The anatomy of a DQG certificate for sextet CrF at 2.1 Å, (7e, 7o)

The bond is stretched from 1.76 to 2.1 Å. H is the Coulomb Hamiltonian of 7 electrons in the 7 natural orbitals of a ⁶A₁ CASSCF/def2-SVP solution, with 13 inner orbitals (7 a₁, 3 b₁, 3 b₂) kept full. This finite model is defined by its integrals in double precision, and its lower bounds say nothing about the continuum.

Orbitals (C2v labels; main atomic weights; outer means beyond the valence shells):
1 (a₁): σ on F; F 2p 83%, F 2s 9%
2 (a₁): Cr 4sσ
3 (a₁), 4 (a₂): Cr 3dδ
5 (b₁), 6 (b₂): Cr 3dπ
7 (a₁): outer σ

The determinant Φ with occupations |2111110⟩ and unpaired spins up lies at −1142.5627 hartree. E is H's lowest sextet eigenvalue, in millihartree (mEh) from there, and −E will be called the correlation energy. Which spin and symmetry blocks of the D, Q and G conditions carry the lower bound, and which squares hold its slack?

Energy bounds are rounded outwards (lower ones down, upper ones up). The gaps and percentages that follow come from the printed numbers, except the channels' shares in Φ and Ψ, which are rounded to add up to 100%.

⟨H⟩ is linear in the one- and two-electron density matrices (the moments), so its minimum under conditions that every state obeys is a lower bound, here certified in interval arithmetic. The minimizing moments are called the optimum. With annihilators a, occupations n = a†a and their total N, ⟨B†B⟩ ≥ 0 for any linear combination B of monomials aa (D), a†a† (Q) or a†a (G). For aaa (T1) or a†aa (T2), the three-electron terms cancel in ⟨B†B + BB†⟩ ≥ 0. T2′ is ⟨B†B + CC†⟩ ≥ 0, where C is of type a†aa and B adds single annihilators to it. The moments are averaged over the sextet (Φ's and Ψ's below, too), and obey the sum rules ⟨S²⟩ = 35/4 and ⟨X(N − 7)⟩ = 0 for X = 1 or a†a. So the 7 electrons form 7/2 singlet and 35/2 triplet pairs, as do the 7 holes. The singlet operators are P(p,q) = (a_p↑a_q↓ + a_q↑a_p↓)/√2, P(p,p) = a_p↑a_p↓ and C(p,q) = (a†_p↑a_q↑ + a†_p↓a_q↓)/√2, and the triplets are represented by R(p,q) = a_p↑a_q↑ and M(p,q) = a†_p↑a_q↓. Each condition thus splits into a singlet and a triplet channel, which are matrices with a row for each operator.

Full CI (18 ⁶A₁ functions) gives a state Ψ with the leading weights |2111110⟩ 0.9907, |0111112⟩ 0.0087, |0211111⟩ 0.0004 and occupations 1.982, 1.000, 1.000, 1.000, 1.000, 1.000, 0.018. Ψ proves E ≤ −19.2646 and is numerically exact, so a lower bound's gap to that is its own slack. DQG gives E ≥ −19.687 in 0.2 s, a gap of 0.4224 mEh, or 2.2% of the correlation energy.

The multipliers found write H − L = Σ w B†B, with L the bound and w ≥ 0 in mEh, up to the sum rules and the spin average. So in Φ the squares add up to −L = 19.687 mEh. These are the largest, with the leading terms of each normalized B (all such details are uncertified).
block | terms of B that annihilate Φ | its other terms | w | ⟨B†B⟩ in Φ | product
G triplet A₁ | 0.99 M(1,7) + … | −0.09 M(7,1) − 0.02 M(2,1) − 0.02 M(7,2) + … | 1624 | 0.0093 | 15.1
Q singlet A₁ | 0.70 P†(1,1) + 0.70 P†(1,7) + 0.12 P†(1,2) + … | 0.07 P†(7,7) + 0.02 P†(2,7) | 599 | 0.0048 | 2.88
G singlet A₁ | 0.51 C(7,7) + 0.32 C(1,7) + 0.12 C(2,7) + … | 0.55 C(1,1) − 0.29 C(3,3) − 0.29 C(4,4) − 0.27 C(5,5) − 0.27 C(6,6) + … | 1009 | 0.0010 | 1.01
That is 96% of the sum.

In Ψ they add up to the gap, and the bound would be exact if every B annihilated Ψ. These are the largest there.
block | terms of B that annihilate Φ | its other terms | w | ⟨B†B⟩ in Ψ | product
G triplet A₁ | 0.99 M(1,7) + … | −0.09 M(7,1) − 0.02 M(2,1) − 0.02 M(7,2) + … | 1624 | 0.000042 | 0.0682
G singlet A₁ | −0.23 C(1,7) − 0.21 C(7,7) − 0.11 C(1,2) + … | 0.87 C(2,2) − 0.19 C(3,3) − 0.19 C(4,4) − 0.17 C(5,5) − 0.17 C(6,6) + … | 191 | 0.00034 | 0.0649
G triplet A₁ | 0.81 M(1,1) + 0.58 M(7,7) + … | 0.02 M(2,2) + … | 77.5 | 0.00043 | 0.0333
D triplet A₁ | 0.99 R(1,7) + … | none above 0.01 | 600 | 0.000050 | 0.0300
That is 46% of the sum.

Each channel's share of those two sums, over all its squares before rounding, and the bound without it:
channel | rows | in Φ | in Ψ | E ≥ without it | factor on the gap
D singlet | 28 | 1% | 19% | −20.767 | ×3.56
D triplet | 21 | < 1% | 7% | −19.727 | ×1.09
Q singlet | 28 | 16% | 2% | −19.891 | ×1.48
Q triplet | 21 | < 1% | 4% | −19.696 | ×1.02
G singlet | 49 | 6% | 44% | −349 | ×781
G triplet | 49 | 77% | 24% | −21.60 | ×5.53

Without the G singlet, the optimum violates G, for example on orbitals 3 [Cr 3dδ] and 7 [outer σ]. For B = a†₃↑a₇↑, B†B = (1−n₃↑)n₇↑ = n₇↑ − n₃↑n₇↑ has the mean 0.005 in Ψ, but −0.270 in that optimum.

Without the G triplet, the optimum violates G, for example on orbitals 1 [σ on F], 5 [Cr 3dπ] and 7 [outer σ]. Take B₁ = a†₇↑a₁↓, B₂ = a†₅↑a₅↓ and B₃ = a†₁↑a₇↓.
rounded mean of | Ψ | optimum
B₁†B₁ = n₁↓(1−n₇↑) = n₁↓ − n₁↓n₇↑ | 0.9907 | 0.9898
B₂†B₂ = (1−n₅↑)n₅↓ = n₅↓ − n₅↑n₅↓ | 0.5000 | 0.5000
B₃†B₃ = (1−n₁↑)n₇↓ = n₇↓ − n₁↑n₇↓ | 0.0090 | 0.0101
B₁†B₂ = a†₁↓a₇↑a†₅↑a₅↓ = −a†₁↓a†₅↑a₇↑a₅↓ | −0.0035 | −0.0390
B₁†B₃ = a†₁↓a₇↑a†₁↑a₇↓ = −a†₁↑a†₁↓a₇↓a₇↑ | 0.0926 | 0.0981
B₂†B₃ = a†₅↓a₅↑a†₁↑a₇↓ = −a†₁↑a†₅↓a₇↓a₅↑ | −0.0035 | −0.0390
For B = B₁ − B₂ − 10B₃, the last column gives ⟨B†B⟩ = 0.9898 + 0.5000 + 100×0.0101 + 2×0.0390 − 20×0.0981 − 20×0.0390 = −0.1642, against 0.4757 in Ψ.

Without the D singlet, the optimum violates D, for example on orbitals 5 [Cr 3dπ] and 7 [outer σ]. Take B₁ = a₇↓a₇↑ and B₂ = a₅↓a₅↑.
rounded mean of | Ψ | optimum
B₁†B₁ = n₇↑n₇↓ | 0.009 | 0.009
B₂†B₂ = n₅↑n₅↓ | 0.000 | 0.002
B₁†B₂ = a†₇↑a†₇↓a₅↓a₅↑ | 0.000 | −0.037
In the last column the cross term's size exceeds the Cauchy–Schwarz limit √(0.009×0.002) = 0.004. For B = B₁ + B₂, ⟨B†B⟩ = 0.009 + 0.002 − 2×0.037 = −0.063, against 0.009 in Ψ.

Without the Q singlet, the optimum violates Q, for example on orbitals 1 [σ on F] and 2 [Cr 4sσ]. Take B₁ = a†₁↑a†₁↓ and B₂ = a†₂↑a†₂↓.
rounded mean of | Ψ | optimum
B₁†B₁ = (1−n₁↑)(1−n₁↓) = 1 − n₁↑ − n₁↓ + n₁↑n₁↓ | 0.009 | 0.009
B₂†B₂ = (1−n₂↑)(1−n₂↓) = 1 − n₂↑ − n₂↓ + n₂↑n₂↓ | 0.000 | 0.001
B₁†B₂ = a₁↓a₁↑a†₂↑a†₂↓ = a†₂↑a†₂↓a₁↓a₁↑ | 0.000 | −0.028
In the last column the cross term's size exceeds the Cauchy–Schwarz limit √(0.009×0.001) = 0.003. For B = B₁ + B₂, ⟨B†B⟩ = 0.009 + 0.001 − 2×0.028 = −0.046, against 0.009 in Ψ.

Without the D triplet, the optimum violates D, for example on orbitals 1 [σ on F], 2 [Cr 4sσ] and 7 [outer σ]. Take B₁ = a₇↑a₂↑ and B₂ = a₇↑a₁↑.
rounded mean of | Ψ | optimum
B₁†B₁ = n₂↑n₇↑ | 0.00455 | 0.00505
B₂†B₂ = n₁↑n₇↑ | 0.00012 | 0.00003
B₁†B₂ = n₇↑a†₂↑a₁↑ | −0.00057 | −0.00089
In the last column the cross term's size exceeds the Cauchy–Schwarz limit √(0.00505×0.00003) = 0.00039. For B = B₁ + 4B₂, ⟨B†B⟩ = 0.00505 + 16×0.00003 − 8×0.00089 = −0.00159, against 0.00191 in Ψ.

Dropping a single symmetry block of G gives these lower bounds, and factors on the gap.
symmetry | rows | singlet | triplet
A₁ | 19 | −302 (×669) | −21.60 (×5.53)
A₂ | 10 | −20.019 (×1.79) | −19.687 (×1.00)
B₁ | 10 | −20.712 (×3.43) | −19.687 (×1.00)
B₂ | 10 | −20.712 (×3.43) | −19.687 (×1.00)

Adding three-index channels to DQG, one at a time:
added | rows | E ≥ | gap closed | seconds
T1 doublet | 112 | −19.2829 | 96% | 0.4
T1 quartet | 35 | −19.622 | 15% | 0.3
T2′ doublet | 350 | −19.2648 | 99.95% | 1.1
T2′ quartet | 147 | −19.496 | 45% | 0.3
all four | 644 | −19.2647 | 99.98% | 1.7